Temple's bound for H₅⁴⁺ as a crossed bow tie

Nucleus 1 (charge 1) is at (0,0,0); nuclei 2,3 (charge 1) are at height z = 3, 1.5 from the z axis, at azimuths 0° and 180°; nuclei 4,5 (charge 1) are at height z = −3, 1.5 from the z axis, at azimuths 90° and 270°. They are held fixed. An electron in ℝ³, at distances r₁, …, r₅ from them, has H = −½Δ − 1/r₁ − … − 1/r₅ in atomic units. We enclose its ground energy E from a trial function's mean ⟨H⟩ and variance σ².

Bounds are rounded outwards (lower ones down, upper ones up), and gaps come from the printed numbers. Each basis's ⟨H⟩ and Eckart's numerator are rounded up, and ρ and Eckart's denominator down.

The point group D₂d makes the sites within {2–5} equivalent. The distances, which the sums use unrounded, are
site | to 1 | to 2 | to 3 | to 4 | to 5 | others' charge/distance, summed | ⟨H⟩ in its 1s orbital
1 | 0 | 3.35 | 3.35 | 3.35 | 3.35 | 1.19 | −1.69
2 | 3.35 | 0 | 3 | 6.36 | 6.36 | 0.946 | −1.44

The ground state has no node, so the group leaves it unchanged, and all trial functions below are invariant too. If ρ is at most the next level of that symmetry, then ⟨(H−E)(H−ρ)⟩ ≥ 0, so E ≥ ⟨H⟩ − σ²/(ρ − ⟨H⟩) once ⟨H⟩ < ρ. Birman–Schwinger with N Sturmian shells on each of the 5 sites and a bounded tail certifies these floors under the first three such levels:
N | lowest | second | third | time
2 | −2.75 | −2.72 | −1.82 | 30 ms
4 | −1.87 | −1.71 | −1.12 | 30 ms
6 | −1.76 | −1.50 | −0.946 | 50 ms
8 | −1.75 | −1.45 | −0.926 | 90 ms
12 | −1.74 | −1.43 | −0.919 | 0.5 s
18 | −1.731 | −1.422 | −0.9171 | 5.9 s
So take ρ = −1.43.

As a first trial function u, add up
2e^(−0.1r₁²) + 10e^(−0.5r₁²) + 7e^(−3r₁²);
2e^(−0.5rᵢ²) + e^(−3rᵢ²) for i = 2–5.
With T = −½Δ and V = T − H, normalized u has ⟨T⟩ = 0.497, ⟨V⟩ = 2.202, ‖Tu‖² = 0.944, 2⟨Tu,Vu⟩ = 3.562 and ⟨V²⟩ = 5.799. So ⟨H⟩ is in [−1.706, −1.705] and σ² = ‖Hu‖² − ⟨H⟩² ≈ 0.944 − 3.562 + 5.799 − 2.908, from unrounded integrals, is at most 0.273, which gives E ≥ −1.706 − 0.273/0.275 ≥ −2.70.

Now give each site Gaussians with exponents 0.025×2.5ʲ, j = 0–31 for s, 1–10 for p, 1–6 for d and 2–4 for f, and keep their combinations of that symmetry; the interval integrals take 8.3 s. Temple uses the Ritz vector, and Lehmann's bound is Temple's maximized over the basis, which grows in j or in angular momentum, whichever gives the smaller σ². The split is the percentage of σ² within 0.12 of a site, from 0.12 to 1.2, and beyond 1.2 (uncertified).
basis | size | ⟨H⟩ | σ² ≤ | split | Temple | Lehmann | its gap/(−E)
s, j≤3 | 8 | −1.677 | 0.285 | 38/52/10 | −2.84 | −2.63 | 55%
s, j≤6 | 14 | −1.718 | 0.195 | 82/13/5 | −2.40 | −2.25 | 31%
s, j≤10 | 22 | −1.719 | 0.0496 | 73/10/17 | −1.90 | −1.88 | 9.3%
s, j≤15 | 32 | −1.7196 | 0.0171 | 23/28/49 | −1.779 | −1.766 | 2.7%
sp, j≤15 | 52 | −1.7273 | 0.00785 | 48/16/36 | −1.754 | −1.750 | 1.3%
spd, j≤15 | 76 | −1.7287 | 0.00378 | 97/1/2 | −1.742 | −1.741 | 0.71%
spd, j≤20 | 86 | −1.72879 | 0.000527 | 76/8/16 | −1.7306 | −1.7304 | 0.093%
spd, j≤25 | 96 | −1.728793 | 0.000187 | 31/24/45 | −1.72942 | −1.72923 | 0.025%
spdf, j≤25 | 111 | −1.728813 | 6.22×10⁻⁵ | 63/13/24 | −1.72903 | −1.72900 | 0.011%
spdf, j≤31 | 123 | −1.7288130 | 2.78×10⁻⁵ | 17/28/55 | −1.728907 | −1.728877 | 0.0037%
In the last row Temple's bound is 2.78×10⁻⁵/0.299 ≈ 9.3×10⁻⁵ under ⟨H⟩, and beats the Sturmian floor −1.731.

Raising the top exponent from 23283 to 2.3×10⁶ divides σ² by 7.2 and lifts Temple's bound by 0.011, while the unrounded ⟨H⟩ moves by 5×10⁻⁹. A missing cusp costs variance in proportion to (charge × ψ)² at the site. The best ψ has |ψ| = 0.49 at {1} and |ψ| = 0.13 at {2–5}, which, counting every site, predicts shares of 78% and 22%; within 0.12 of the sites, the row spd, j≤15 has 78% and 22%.

Leaving out some of the 123 functions moves the two unrounded bounds as follows:
left out | ⟨H⟩ rises by | Lehmann falls by
j>10 | 5.6×10⁻⁶ | 0.10
exponents up to 0.0625 | 3.6×10⁻⁶ | 1.9×10⁻⁵
p | 0.00053 | 0.0048
d | 0.0011 | 0.0072
f | 2.0×10⁻⁵ | 0.00024
those on {1} | 0.063 | 0.021
those on {2–5} | 0.018 | 0.013

The second level's floor from N = 2, −2.72, is under E itself and can't serve as ρ. With ρ = −1.71 from N = 4, Temple's last gap would be 0.0015 in place of 9.3×10⁻⁵. Ignoring symmetry, ρ couldn't exceed the first excited level, about −1.552 (uncertified), which would widen the gap at least 1.6-fold. Lehmann's method with two levels under ρ = −0.918 gives E ≥ −1.728836. Its floor for the second level of this symmetry, with the second Ritz value, puts that level in [−1.418902, −1.418873], which is [0.309911, 0.309963] above E. By Eckart's inequality, at most (⟨H⟩ − E)/(ρ − E) ≤ 2.3×10⁻⁵/0.298 ≤ 7.8×10⁻⁵ of the last Ritz vector's squared norm lies outside the true state. Altogether −1.728836 ≤ E ≤ −1.728813.